Charge transfer with three strictly correlated electrons on 5 sites of a simple cubic lattice

A finite lattice model has three electrons, at most two per site. The sites are A (0,0,0), B (0,0,1), C (1,0,1), D (2,0,1), E (1,1,1). The softened Coulomb pair energy 500/√(r² + 4) is rounded to w = 224, 204, 189, 177, 167 at squared distances r² = 1, 2, 3, 4, 5. A pair on one site has w = 250. For 0 ≤ x ≤ 1 the mean occupations are ρ = A 0.2, B x, C 0.5, D 0.3, E 2 − x. A plan is a mixture of configurations (lists of occupied sites) with these means, and V(x) is the least mean repulsion of any plan.

The pair energies are
    A   B   C   D   E
A 250 224 204 167 189
B     250 224 177 204
C         250 224 224
D             250 204
E                 250

Lower bounds. For a potential u on the sites, let c be the least of repulsion minus summed u over the 30 configurations. Averaging over a plan gives V(x) ≥ c + Σ u_i ρ_i(x), a line of slope u_B − u_E. Each u below is optimal at the stated x, and a configuration that attains c is in brackets.
1. At x = 0, u = (0, 30, 70, 30, 103) has c = 628 − 206 = 422 (AEE) and Σuρ = 250 − 73x, so V ≥ 672 − 73x.
2. At x = 1, u = (32, 67, 67, 0, 73) has c = 617 − 172 = 445 (ABE) and Σuρ = 185.9 − 6x, so V ≥ 630.9 − 6x.
3. Lines 1 and 2 cross at x ≈ 0.61, where u = (0, 35, 75, 8, 81) has c = 617 − 156 = 461 (ACE) and Σuρ = 201.9 − 46x, so V ≥ 662.9 − 46x.
4. Lines 1 and 3 cross at x ≈ 0.34, where u = (0, 30, 70, 8, 81) has c = 617 − 151 = 466 (ACE) and Σuρ = 199.4 − 51x, so V ≥ 665.4 − 51x.

Upper bounds. At both ends, and wherever the highest line changes, a plan attains it:
x = 0: 0.5 CEE + 0.3 DEE + 0.2 AEE costs 0.5·698 + 0.3·658 + 0.2·628 = 672.
Lines 1 and 4, x = 6.6/22 = 0.3: 0.5 CEE + 0.3 BDE + 0.2 AEE costs 0.5·698 + 0.3·585 + 0.2·628 = 650.1.
Lines 4 and 3, x = 2.5/5 = 0.5: 0.3 BDE + 0.3 CEE + 0.2 ACE + 0.2 BEE costs 0.3·585 + 0.3·698 + 0.2·617 + 0.2·658 = 639.9.
Lines 3 and 2, x = 32/40 = 0.8: 0.3 BCE + 0.3 BDE + 0.2 ACE + 0.2 BEE costs 0.3·652 + 0.3·585 + 0.2·617 + 0.2·658 = 626.1.
x = 1: 0.5 BCE + 0.3 BDE + 0.2 ABE costs 0.5·652 + 0.3·585 + 0.2·617 = 624.9.
Mixing neighbouring plans attains it in between, so V is exact throughout. Its greatest sag below its end-to-end chord is 8.55, and relative to that the largest gap was 87% with 2 lines and 9.5% with 3.

At a kink two potentials are optimal, so their difference stops a combination of counts n from fluctuating:
x | slope | in every optimal plan
0.3 | −73 → −51 | n(DE) = 2
0.5 | −51 → −46 | n(BC) = 1
0.8 | −46 → −6 | n(AB) = 1
For any bias b between −46 and −6, V(x) − bx is least at x = 0.8.